Thermal magnetization of the spin-½ anisotropic XY antiferromagnet in a field on the two-sided comb at T = 8

The infinite two-sided comb has sites A, B and C in each cell (x). With a bare letter meaning cell 0, the bonds of type 1 are the translates of A–A(1); those of type 2 are the translates of A–B and A–C. Each site has Pauli matrices X, Y, Z, and H is the sum of 2 XᵢXⱼ + YᵢYⱼ over bonds of type 1, XᵢXⱼ + (1/2) YᵢYⱼ over bonds of type 2 and −2 Zᵢ over sites. Bound ⟨Z₁⟩, where spin 1 is on A, in any equilibrium state at temperature T = 8 that has all of H's symmetries.

Bounds are rounded outwards (lower ones down, upper ones up), unless marked "about". Gaps come from the printed numbers.

In equilibrium no local operator a can lower the free energy, which gives the energy–entropy balance ⟨a†[H,a]⟩/T ≥ ⟨a†a⟩ ln(⟨a†a⟩/⟨aa†⟩). The right side is convex, and so at least its tangent (1 + t)⟨a†a⟩ − c⟨aa†⟩ whenever c ≥ eᵗ.

Number the nearby sites 2 = A(1), 3 = A(−1), 4 = B, 5 = C, 6 = A(2), 7 = B(1), 8 = C(1). Then [H, X₁] = −2iZ₁Y₂ − 2iZ₁Y₃ − iZ₁Y₄ − iZ₁Y₅ − 4iY₁ and [H, Z₁] = −4iY₁X₂ − 4iY₁X₃ + 2iX₁Y₂ + 2iX₁Y₃ − 2iY₁X₄ + iX₁Y₄ − 2iY₁X₅ + iX₁Y₅, and so on. Symmetry, with complex conjugation, reduces the averages needed below to m₁ = ⟨Z₁⟩, m₂ = ⟨X₁X₂⟩, m₃ = ⟨Y₁Y₂⟩, m₄ = ⟨Y₁Y₄⟩, m₅ = ⟨X₁X₄⟩, m₆ = ⟨Z₁Z₂⟩, m₇ = ⟨Z₁Y₂Y₃⟩, m₈ = ⟨Z₁Y₂Y₄⟩, m₉ = ⟨Z₁X₂X₃⟩ and m₁₀ = ⟨Z₁X₂X₄⟩. Each inequality is scaled to whole numbers.

For a lower bound:
a = X₂ + iY₂ has ⟨a†a⟩ = 2 − 2m₁, ⟨aa†⟩ = 2 + 2m₁ and ⟨a†[H,a]⟩ = −8 + 8m₁ − 8m₂ − 4m₃ − 2m₄ − 4m₅, and with t = 1/4, c = 9/7 gives −26 + 170m₁ − 28m₂ − 14m₃ − 7m₄ − 14m₅ ≥ 0.
As no m exceeds 1 in size, m₁ ≥ −37/170, about −0.218.

For an upper bound:
a = X₂ − iY₂ − X₁ + iY₁ has ⟨a†a⟩ = 4 + 4m₁ − 2m₂ − 2m₃, ⟨aa†⟩ = 4 − 4m₁ − 2m₂ − 2m₃ and ⟨a†[H,a]⟩ = 16 + 4m₁ − 24m₂ − 16m₃ − 4m₄ − 8m₅ − 12m₆ − 4m₇ − 4m₈ − 8m₉ − 8m₁₀, and with t = 1, c = 11/4 gives 10 − 37m₁ − 9m₂ − 7m₃ − m₄ − 2m₅ − 3m₆ − m₇ − m₈ − 2m₉ − 2m₁₀ ≥ 0.
a = X₂ − iY₂ + X₁ − iY₁ has ⟨a†a⟩ = 4 + 4m₁ + 2m₂ + 2m₃, ⟨aa†⟩ = 4 − 4m₁ + 2m₂ + 2m₃ and ⟨a†[H,a]⟩ = 16 + 28m₁ − 8m₂ − 4m₄ − 8m₅ + 12m₆ + 4m₇ + 4m₈ + 8m₉ + 8m₁₀, and with t = 3/2, c = 9/2 gives 20 − 49m₁ + 6m₂ + 8m₃ − m₄ − 2m₅ + 3m₆ + m₇ + m₈ + 2m₉ + 2m₁₀ ≥ 0.
Added with weights 1, 1, these make 30 − 86m₁ − 3m₂ + m₃ − 2m₄ − 4m₅ ≥ 0. As no m exceeds 1 in size, m₁ ≤ 20/43, about 0.465.

Imposing this for every a on k connected sites, at 12 equally spaced t up to ±1.1, with stationarity and positive density matrices on k + 1 sites, is a semidefinite program. Gaps are relative to a 14-site cluster's uncertified 0.23.
k | shapes of k sites | unknown averages | m₁ ≥ | m₁ ≤ | gap | time
1 | 2 | 8 | −0.157 | 0.446 | 262% | 0.3 s
2 | 2 | 34 | 0.146 | 0.303 | 68% | 0.3 s
3 | 3 | 187 | 0.174 | 0.276 | 44% | 5 s

At k = 3, the range is [−0.978, 0.978] without the balance inequalities, [0.172, 0.436] with only the negative t, [0.148, 0.277] with only the positive t, and [0.168, 0.281] with four t up to ±0.9. Leaving out stationarity gives [0.170, 0.280]. At other temperatures, with the t spaced to suit, it is [0.058, 0.066] at T = 32, [0.107, 0.136] at T = 16, [0.210, 0.494] at T = 4 and [0.143, 0.669] at T = 2.